A spin-3 Bose gas with collision energies 6, 4, 0, 5: bounds for all particle numbers

N bosons of spin f = 3 share one spatial mode, so each has 7 states. With n_F the number of pairs of total spin F = 0, 2, 4, 6,
H = 6 n₀ + 4 n₂ + 5 n₆.
Bound the ground-state energy E_N for every N, and the energy per pair e = lim 2E_N/N².

Bounds are rounded outwards (lower ones down, upper ones up).

The energy per pair is linear in the fractions x_F of pairs with each F, and any condensate bounds it from above. In one Zeeman state the x_F are squared Clebsch–Gordan coefficients, and the energies are about 5 for |3⟩, 2.727 for |2⟩, 3.416 for |1⟩ and 3.784 for |0⟩. The lowest has x = (0, 0, 5/11, 6/11). Among all superpositions of two Zeeman states, the following have the two lowest interior minima. The state √p |2⟩ + √(1 − p) |−2⟩ has (30/11) p² + (30/11) (1 − p)² + (324/77) p(1 − p), which is 186/77 ≤ 2.416 at p = 1/2. The state √p |3⟩ + √(1 − p) |0⟩ has 5 p² + (874/231) (1 − p)² + (20/11) p(1 − p), which is at most 2.598 at p = 0.413. A search over all 7 amplitudes finds nothing below the best of these, so e ≤ 2.416, with x ≈ (0.143, 0, 0.545, 0.312).

For k = 1, …, 6, the rank-k multipole's square, N + 2 Σ R_k(F) n_F with the 6j symbol R_k(F) = 7{3 3 F; 3 3 k}, isn't negative. So G_k = Σ R_k(F) x_F ≥ −1/(N − 1), which tends to 0. Minimizing over the x_F under such conditions bounds e from below. Start from e ≥ 0 at x₄ = 1, and each time impose the violated one that gains most.
1. G₂ = (60 x₀ + 19 x₂ − 30 x₄ + 25 x₆)/60 is −0.5 there. Imposing G₂ ≥ 0 gives e ≥ 2.000, at x₀ = 1/3 and x₄ = 2/3. In its place, G₁ (which was −0.17) would give 0.909.
2. G₁ = (−12 x₀ − 9 x₂ − 2 x₄ + 9 x₆)/12 is −4/9 there. Imposing G₁ ≥ 0 gives e ≥ 2.415, at x₀ = 1/7, x₄ = 6/11 and x₆ = 24/77. In its place, G₃ (which was −0.22) would give 2.256 and G₅ (which was −0.16) would give 2.140.
All 6 now hold. As Σ x_F = 1,
6 x₀ + 4 x₂ + 5 x₆ = 186/77 + (348/77) G₂ + (72/77) G₁ + (47/55) x₂,
so for every N, (186/77) N(N − 1) − (60/11) N ≤ 2E_N ≤ (186/77) N(N − 1).

The two sides meet: e = 186/77, against a mean of 13/4 over all pair states. So the condensate √(1/2) |2⟩ + √(1/2) |−2⟩ is a global minimum, and any other also has G₁ = G₂ = x₂ = 0. Unrounded, the best condensate has G₁ = 0, G₂ = 0, G₃ = 0, G₄ ≈ 0.42, G₅ = 0, G₆ ≈ 0.17.

At finite N, the bounds on E_N are:
N | ≥ (same certificate) | ≥ (linear program at this N) | ≤ (diagonalization) | ≤ (condensate)
8 | 45.8 | 45.8 | 54.5 | 67.7
9 | 62.4 | 62.4 | 73.2 | 87.0
12 | 126.7 | 126.7 | 140.7 | 159.5
16 | 246.2 | 246.2 | 264.9 | 289.9
24 | 601.2 | 601.2 | 629.0 | 666.8